Completing the square for He₂H₂⁵⁺ as a fork

Nucleus 1 (charge 2) is at (0,0,0); nuclei 2,3 (charge 1) are at height z = 0.96, 0.6 from the z axis, at azimuths 0° and 180°; nucleus 4 (charge 2) is at (0,0,−1.2). They are held fixed. An electron in ℝ³, at distances r₁, …, r₄ from them, has H = −½Δ − 2/r₁ − 1/r₂ − 1/r₃ − 2/r₄ in atomic units. We bound its ground energy E from below by an inequality that holds point by point.

Bounds are rounded outwards (lower ones down, upper ones up). Gaps, and the percentages of them closed, come from the printed numbers.

For any real vector field F, ‖∇ψ + Fψ‖² ≥ 0 shows that E is at least the infimum of W = V + ½div F − ½|F|², V being H's potential. With unit vectors uᵢ pointing away from the nuclei, div uᵢ = 2/rᵢ. So F = 2u₁ + u₂ + u₃ + 2u₄ cancels V exactly, but reaches |F| = 6 far away and proves only E ≥ −18.

The point group C₂v makes the sites within {2,3} equivalent. The distances are
site | to 1 | to 2 | to 3 | to 4
1 | 0 | 1.13 | 1.13 | 1.2
2 | 1.13 | 0 | 1.2 | 2.24
4 | 1.2 | 2.24 | 2.24 | 0

Keep those cusps but let F = Σ fᵢuᵢ weaken with tᵢ = rᵢ/(rᵢ + 1.2). Then V + ½div F = Σ [(fᵢ − Zᵢ)/rᵢ + ½uᵢ·∇fᵢ], Zᵢ being the charges. Tuning the coefficients, and then searching among round ones nearby, gives
f₁ = 2 + 3.5t₁(t₂+t₃) + 5.5t₁t₄,
f₂ = 1 − 3t₂ − 4.5t₂² + 2.5t₂t₁ + 0.5t₂t₄,
f₄ = 2 − 5t₄ − 8.5t₄² + 5.5t₄t₁ + 0.5t₄(t₂+t₃),
and the others by symmetry. Far away every t is 1, so Σ fᵢ = 14.5 + 2×(−3.5) + (−5) = 2.5 and W = −3.125. At some nearer points, in floating point, with W from the two rounded columns before it:
point | all tᵢ | all fᵢ | V + ½div F | ½F² | W
centroid | 0.13 0.45 0.45 0.53 | 2.80 −1.00 −1.00 −2.48 | −3.508 | 1.796 | −5.304
midway 1–2 | 0.32 0.32 0.46 0.59 | 3.91 −0.07 −0.83 −2.60 | −4.161 | 1.153 | −5.314
midway 2–3 | 0.44 0.33 0.33 0.64 | 4.61 −0.02 −0.02 −2.94 | −4.030 | 1.390 | −5.420
midway 1–4 | 0.33 0.58 0.58 0.33 | 3.97 −1.69 −1.69 0.19 | −4.574 | 0.194 | −4.768
midway 2–4 | 0.21 0.48 0.54 0.48 | 3.32 −1.13 −1.51 −1.59 | −3.585 | 2.121 | −5.706
At a nucleus W stays finite, but can depend on the direction of approach: −5.21 ± 0.32 at 1, −4.66 ± 0.48 at 2 and −4.67 ± 0.74 at 4. The lowest value that a search finds is −5.813, at the distances 0.45, 1.1, 1.1, 1.4 from the nuclei. Points prove nothing between them, so interval arithmetic covers space, up to symmetry, with about 200000 boxes, and proves W ≥ −5.82 in all of them and beyond. Hence E ≥ −5.82.

W is concave in the coefficients, so tuning them is a convex problem. The proved floors below come from unrounded coefficients, tuned with a penalty on their size and a margin far away to spare boxes; the last column is the optimum without those, on sample points and uncertified. If ten million boxes give no proof, the penalty is raised, and the table counts only the last try. Gaps are measured from the top of −5.4939 ≤ E ≤ −5.4859, which 15 Sturmian shells give in 1.8 s.
terms in fᵢ | coefficients | E ≥ | gap/(−E) | boxes | time | optimum
tᵢ | 3 | −8.6 | 57% | 6000 | 0.8 s | −8.56
up to tᵢ² | 6 | −6.65 | 21% | 10000 | 0.2 s | −6.62
up to tᵢ⁴ | 12 | −6.19 | 13% | 7000000 | 6.8 s | −6.14
up to tᵢ², tᵢtⱼ | 13 | −5.68 | 3.5% | 1000000 | 2.6 s | −5.67
up to tᵢ³, tᵢtⱼ | 16 | −5.6 | 2.1% | 1000000 | 3.2 s | −5.59
up to tᵢ⁴, tᵢtⱼ, tᵢ²tⱼ, tᵢtⱼ² | 33 | −5.528 | 0.77% | 5000000 | 12 s | −5.517

From the optimum −6.62, two more powers of tᵢ close 42% of the gap, and the products tᵢtⱼ instead close 84%. Leaving out one product and its symmetric partners lowers the optimum −5.67 to −5.88 for t₁t₄ (1.2 apart), −5.76 for t₁t₂ (1.13 apart) and −5.71 for t₂t₄ (2.24 apart), but widens the fourth row's optimal gap by under a fifth for t₂t₃ (1.2 apart).